Glauber dynamics of the Ising model with mixed couplings in a field on the anisotropic honeycomb lattice

Every site of the anisotropic honeycomb lattice (each site has 2 zigzag bonds and 1 vertical bond) has a spin + or −. A configuration's weight has a factor 4 per zigzag bond with equal spins, 2/3 per vertical bond with equal spins and 5 per +. At rate 1 each site is redrawn given the rest. Bound the generator's least nonzero decay rate Δ, for all large periodic systems whose sides are multiples of 6 cells.

All bounds and ranges are rounded outwards (lower limits down, upper ones up). The percentage width comes from the printed bounds.

Dobrushin's bound. A one-site difference between two coupled copies heals at rate 1. It spreads to a neighbour no faster than its influence, the total variation by which it changes that neighbour's law. So Δ ≥ 1 − Σ influence. Throughout, outside neighbours are treated as independent, even if shared or adjacent, which only adds cases. A site's law, as one neighbour (the partner) changes, with one row for each value of its odds:
other neighbours | odds +:− without the partner | P(+) if the partner is +, − | influence
zigzag bond:
zigzag +, vertical + | 40:3 | 160/163, 10/13 | 450/2119
zigzag +, vertical − | 30:1 | 120/121, 15/17 | 225/2057
zigzag −, vertical + | 5:6 | 10/13, 5/29 | 225/377
zigzag −, vertical − | 15:8 | 15/17, 15/47 | 450/799
vertical bond:
zigzag ++ | 80:1 | 160/163, 120/121 | 200/19723
zigzag +− | 5:1 | 10/13, 15/17 | 25/221
zigzag −− | 5:16 | 5/29, 15/47 | 200/1363
With the largest influences rounded up, 1 − (2·225/377 + 1·0.1468) is about −0.34, so it fails.

Pairs. Minus the generator is a sum H of projectors hₓ = 1 − (conditional average over site x), which commute unless adjacent, so H² ≥ H + Σ{h,h′} over bonds. Also {h,h′} ≥ −c(h + h′), with c the two sites' maximal correlation given the rest. The largest distinct values:
bond | their odds without each other | joint weights | c²
zigzag | 5:6, 5:6 | [[50,15], [15,72]] | 3375²/(65·87·65·87) = 50625/142129
vertical | 5:16, 5:16 | [[25,120], [120,256]] | 8000²/(145·376·145·376) = 0.02153
So the largest c on each bond equals the largest influence, and this gains nothing on Dobrushin.

The coefficient of h may depend on the other sites, which h leaves alone. An exact check shows {h,h′} + ah + a′h′ ≥ 0 with these a, listed by the site's odds without its partner, for partner +, −:
zigzag bond: 40:3 → 0.483, 0.099; 30:1 → 0.474, 0.011; 5:6 → 0.783, 0.456; 15:8 → 0.729, 0.405
vertical bond: 80:1 → 0.01, 0.029; 5:1 → 0.095, 0.237; 5:16 → 0.065, 0.168
Over its bonds, a site's a add up to 2·0.483 + 0.01 = 0.976 amid zigzag ++, vertical +; 2·0.474 + 0.029 = 0.977 amid zigzag ++, vertical −; 0.099 + 0.783 + 0.095 = 0.977 amid zigzag +−, vertical +; 0.011 + 0.729 + 0.237 = 0.977 amid zigzag +−, vertical −; 2·0.456 + 0.065 = 0.977 amid zigzag −−, vertical +; 2·0.405 + 0.168 = 0.978 amid zigzag −−, vertical −. The largest possible sum is 0.978, so Δ ≥ 0.022.

Clusters. A semidefinite program shares the products in H² among the bonds and the connected sets of k sites, so that each set's Σb{h,h′} + Σah is ≥ 0 for every boundary. Then Δ ≥ 1 − Σa, summed over the sets that contain a site.
k | shapes | boundary cases | Δ ≥ (each a constant) | Δ ≥ (each a depends on the neighbours) | unknowns in the latter | seconds
2 | 2 | 16 | fails (≈ −0.34) | 0.0241 | 14 | 0.02
3 | 2 | 60 | fails (≈ −0.097) | 0.231 | 55 | 0.1
4 | 5 | 187 | 0.0610 | 0.328 | 132 | 2
5 | 8 | 698 | 0.168 | 0.397 | 345 | 37
Without the positive products of non-neighbours, k = 5 gives 0.0710.

Upper bound. Δ ≤ ⟨H²⟩/⟨H⟩ for any test function. Take Σεₓuₓ, with u = 1, −1 on +, − and ε changing sign across vertical bonds only. With dₓ = hₓuₓ, the ratio is 1 + 2Σ_bonds Re(ε*ε′)⟨dd′⟩/Σ_sites |ε|²⟨d²⟩. Each average lies between its extremes over all boundary conditions of a surrounding patch:
patch | ⟨d²⟩ | ⟨dd′⟩ zigzag | ⟨dd′⟩ vertical | Δ ≤
6 sites (0.01 s) | 0.049 to 0.305 | −0.114 to −0.006 | 0.001 to 0.0255 | 0.958
10 sites (0.01 s) | 0.077 to 0.194 | −0.0758 to −0.0129 | 0.00109 to 0.00816 | 0.862
14 sites (0.02 s) | 0.097 to 0.163 | −0.0466 to −0.021 | 0.0012 to 0.00462 | 0.735
20 sites (0.4 s) | 0.104 to 0.133 | −0.0387 to −0.024 | 0.00151 to 0.00295 | 0.628
Per cell, the last is 1 + (−4·0.024 − 2·0.00151)/(2·0.133). So 0.397 ≤ Δ ≤ 0.628, a width of 37% of the upper bound.